Order of two Bloch levels at k = (1/2, 1/2, 0) in a rhombohedral lattice with space group R3̄c

A particle in the infinite continuum has H = −∇² + V, with

V = −0.5 C₁ − C₂
C₁ = cos(3x − 2y − z) − cos(3x − y + z) − cos(2x − 3y − z) + cos(2x + y + z) + cos(x − 3y + z) − cos(x + 2y − z)
C₂ = cos 3x + cos 3y + cos(3x − 3y)

The coordinates are the phases bᵢ·r of the conventional cell's reciprocal basis, so ∇² = ∂x² + ∂x∂y + ∂y² + 0.75∂z², with energies in units of ħ²b₁²/2m. Reciprocal vectors G = (h, j, l) have integer entries with j + l − h divisible by 3, and |G|² = h² + hj + j² + 0.75l².

At Bloch vector k = (1/2, 1/2, 0), sector A is odd under (x, y, z) → (−x, −y, −z) and (−y, −x, z + π). Sector B is even under (−x, −y, −z) and (−y, −x, z + π). Bound their lowest levels, E_A and E_B, and Δ = E_B − E_A.

Bounds are rounded outwards (lower ones down, upper ones up), and each term in a sum's upper bound is rounded up. Percentages and bounds on Δ come from the printed numbers.

Term by term V ≥ −(0.5×6 + 1×3) = −6, and subdividing the cell proves V ≥ v = −3.59.

Sector A has symmetrized waves of kinetic energy 0.75, 1, 2.5, …, of which ten are needed.

function | kinetic energy t | mean square
f₁ = sin(x/2 + y/2) | 0.75 | 1/2
f₂ = sin(3x/2 + y/2 + z) − sin(x/2 + 3y/2 − z) | 4 | 1
f₃ = sin(5x/2 − y/2) − sin(x/2 − 5y/2) | 5.25 | 1
f₄ = sin(5x/2 − 3y/2 + z) + sin(3x/2 − 5y/2 + z) | 5.5 | 1
f₅ = sin(5x/2 − 5y/2 − z) | 7 | 1/2
f₆ = sin(7x/2 − 5y/2) − sin(5x/2 − 7y/2) | 9.75 | 1
f₇ = sin(7x/2 − 3y/2 − z) + sin(3x/2 − 7y/2 − z) | 10 | 1
f₈ = sin(7x/2 − y/2 + z) + sin(x/2 − 7y/2 + z) | 11.5 | 1
f₉ = sin(5x/2 + 3y/2 + z) − sin(3x/2 + 5y/2 − z) | 13 | 1
f₁₀ = sin(7x/2 + y/2) + sin(x/2 + 7y/2) | 14.25 | 1

C₁f₁ = −(1/2) f₂ + (1/2) f₄ − f₅ + (1/2) f₇ − (1/2) f₈ + (1/2) f₉
C₂f₁ = −(1/2) f₃ + (1/2) f₆ + (1/2) f₁₀
Vf₁ = 0.25 f₂ + 0.5 f₃ − 0.25 f₄ + 0.5 f₅ − 0.5 f₆ − 0.25 f₇ + 0.25 f₈ − 0.25 f₉ − 0.5 f₁₀

So f₁ has energy θ = 0.75, and squared couplings (after normalization) w₂ = 0.25²×2 = 0.125, w₃ = 0.5²×2 = 0.5, w₄ = 0.25²×2 = 0.125, w₅ = 0.5² = 0.25, w₆ = 0.5²×2 = 0.5, w₇ = 0.25²×2 = 0.125, w₈ = 0.25²×2 = 0.125, w₉ = 0.25²×2 = 0.125 and w₁₀ = 0.5²×2 = 0.5. W = V − v is nonnegative with mean 3.59 in f₁, so Cauchy–Schwarz gives W ≥ |Wf₁⟩⟨Wf₁|/⟨f₁, Wf₁⟩ (Aronszajn). This rank-one term lifts the lowest level of −∇² + v from −2.84 to at least E, for any E between that and the next level, −2.59, at which Σ w/(t + v − E) ≤ 3.59²/(E + 2.84) − 3.59. At E = −2.6 the left side is 0.125/3.01 + 0.5/4.26 + 0.125/4.51 + 0.25/6.01 + 0.5/8.76 + 0.125/9.01 + 0.125/10.51 + 0.125/12.01 + 0.5/13.26 ≤ 0.042 + 0.118 + 0.028 + 0.042 + 0.058 + 0.014 + 0.012 + 0.011 + 0.038 = 0.363 and the right is at least 50.11, so E_A ≥ −2.6. V averages −0.5 in f₃, so f₁ + u f₃ has energy (0.75 + 2 u + 9.5 u²)/(1 + 2 u²), and u = −0.12 gives E_A ≤ 0.63.

Sector B starts at t = 0.75, 2.25, 2.5, …, of which nine are needed.

function | t | mean square
g₁ = cos(x/2 + y/2) | 0.75 | 1/2
g₂ = cos(3x/2 + y/2 + z) − cos(x/2 + 3y/2 − z) | 4 | 1
g₃ = cos(5x/2 − y/2) + cos(x/2 − 5y/2) | 5.25 | 1
g₄ = cos(5x/2 − 3y/2 + z) − cos(3x/2 − 5y/2 + z) | 5.5 | 1
g₅ = cos(7x/2 − 5y/2) + cos(5x/2 − 7y/2) | 9.75 | 1
g₆ = cos(7x/2 − 3y/2 − z) − cos(3x/2 − 7y/2 − z) | 10 | 1
g₇ = cos(7x/2 − y/2 + z) − cos(x/2 − 7y/2 + z) | 11.5 | 1
g₈ = cos(5x/2 + 3y/2 + z) − cos(3x/2 + 5y/2 − z) | 13 | 1
g₉ = cos(7x/2 + y/2) + cos(x/2 + 7y/2) | 14.25 | 1

C₁g₁ = (1/2) g₂ − (1/2) g₄ + (1/2) g₆ − (1/2) g₇ + (1/2) g₈
C₂g₁ = (1/2) g₃ + (1/2) g₅ + (1/2) g₉
Vg₁ = −0.25 g₂ − 0.5 g₃ + 0.25 g₄ − 0.5 g₅ − 0.25 g₆ + 0.25 g₇ − 0.25 g₈ − 0.5 g₉

Here θ = 0.75, and w₂ = 0.25²×2 = 0.125, w₃ = 0.5²×2 = 0.5, w₄ = 0.25²×2 = 0.125, w₅ = 0.5²×2 = 0.5, w₆ = 0.25²×2 = 0.125, w₇ = 0.25²×2 = 0.125, w₈ = 0.25²×2 = 0.125 and w₉ = 0.5²×2 = 0.5. Now W has mean 3.59, and E = −1.35 lies between −2.84 and −1.34. The sum is 0.125/1.76 + 0.5/3.01 + 0.125/3.26 + 0.5/7.51 + 0.125/7.76 + 0.125/9.26 + 0.125/10.76 + 0.5/12.01 ≤ 0.072 + 0.167 + 0.039 + 0.067 + 0.017 + 0.014 + 0.012 + 0.042 = 0.430, against 3.59²/1.49 − 3.59 ≥ 5.059, so E_B ≥ −1.35. V averages −0.5 in g₃, so g₁ + u g₃ has energy (0.75 − 2 u + 9.5 u²)/(1 + 2 u²), and u = 0.12 gives E_B ≤ 0.63.

So far −1.98 ≤ Δ ≤ 3.23, which leaves the order open. Now let P project on a sector's n functions of least kinetic energy, listed above or not. Ritz's upper bound ignores the rest. Schur's lower bound keeps the couplings to them, but lowers V to −3.59 among them. Aronszajn's lowers W = V + 3.59 ≥ 0 to WP(PWP)⁻¹PW, and also bounds the second level, which Temple's inequality needs.

sector | n | Ritz (upper) | Schur | Aronszajn | Temple | (upper − best lower)/splitting | time
A | 1 | 0.75 | −2.60 | −2.60 | no bound | 6713% | 4 ms
A | 3 | 0.75 | −0.12 | 0.00 | no bound | 1503% | 4 ms
A | 7 | 0.57 | 0.27 | 0.30 | no bound | 541% | 4 ms
A | 16 | 0.47 | 0.34 | 0.35 | −4.88 | 240% | 5 ms
A | 36 | 0.3827 | 0.3775 | 0.3778 | 0.0485 | 9.8% | 8 ms
A | 81 | 0.37888 | 0.37820 | 0.37822 | 0.31258 | 1.3% | 18 ms
A | 181 | 0.3782714 | 0.3782686 | 0.3782686 | 0.3777721 | 0.0056% | 63 ms
A | 285 | 0.37826887 | 0.37826874 | 0.37826874 | 0.37824006 | 0.00026% | 0.2 s
B | 1 | 0.75 | −1.35 | −1.35 | no bound | 4208% | 4 ms
B | 3 | 0.75 | −0.35 | −0.35 | no bound | 2204% | 4 ms
B | 7 | 0.60 | 0.30 | 0.33 | −2.51 | 541% | 5 ms
B | 16 | 0.496 | 0.406 | 0.410 | −0.607 | 172% | 6 ms
B | 36 | 0.4311 | 0.4277 | 0.4278 | 0.3528 | 6.6% | 9 ms
B | 80 | 0.42855 | 0.42813 | 0.42814 | 0.41377 | 0.82% | 21 ms
B | 176 | 0.4281763 | 0.4281744 | 0.4281744 | 0.4280612 | 0.0038% | 74 ms
B | 283 | 0.42817463 | 0.42817454 | 0.42817454 | 0.42816839 | 0.00018% | 0.2 s

Hence 0.04990567 ≤ Δ ≤ 0.04990589, and A is lower. Among all the levels at this k (uncertified), E_A is band 1 and E_B is band 2.

First-order perturbation theory gives Δ = 0, missing the splitting. Second order gives 0.75 − 0.125/3.25 − 0.5/4.5 − 0.125/4.75 − 0.25/6.25 − 0.5/9 − 0.125/9.25 − 0.125/10.75 − 0.125/12.25 − 0.5/13.5 ≈ 0.406 for A, which is provably too high, by about 56% of |Δ|. For B it gives 0.75 − 0.125/3.25 − 0.5/4.5 − 0.125/4.75 − 0.5/9 − 0.125/9.25 − 0.125/10.75 − 0.125/12.25 − 0.5/13.5 ≈ 0.446, which is provably too high, by about 36% of |Δ|.

Against E_B ≈ 0.428, at n = 7 the Ritz value, 0.591, is 0.163 too high and the Schur bound, 0.309, is 0.119 too low. The omitted part of the state has mean kinetic energy 9.6 and mean potential −0.6 (uncertified), where the bound assumes −3.59. Giving every omitted function the least of their kinetic energies, 5.5, makes the Schur bound −0.177, which multiplies its error by 5.1. Using the floor −6 instead makes the Schur bound −0.811, which multiplies its error by 10.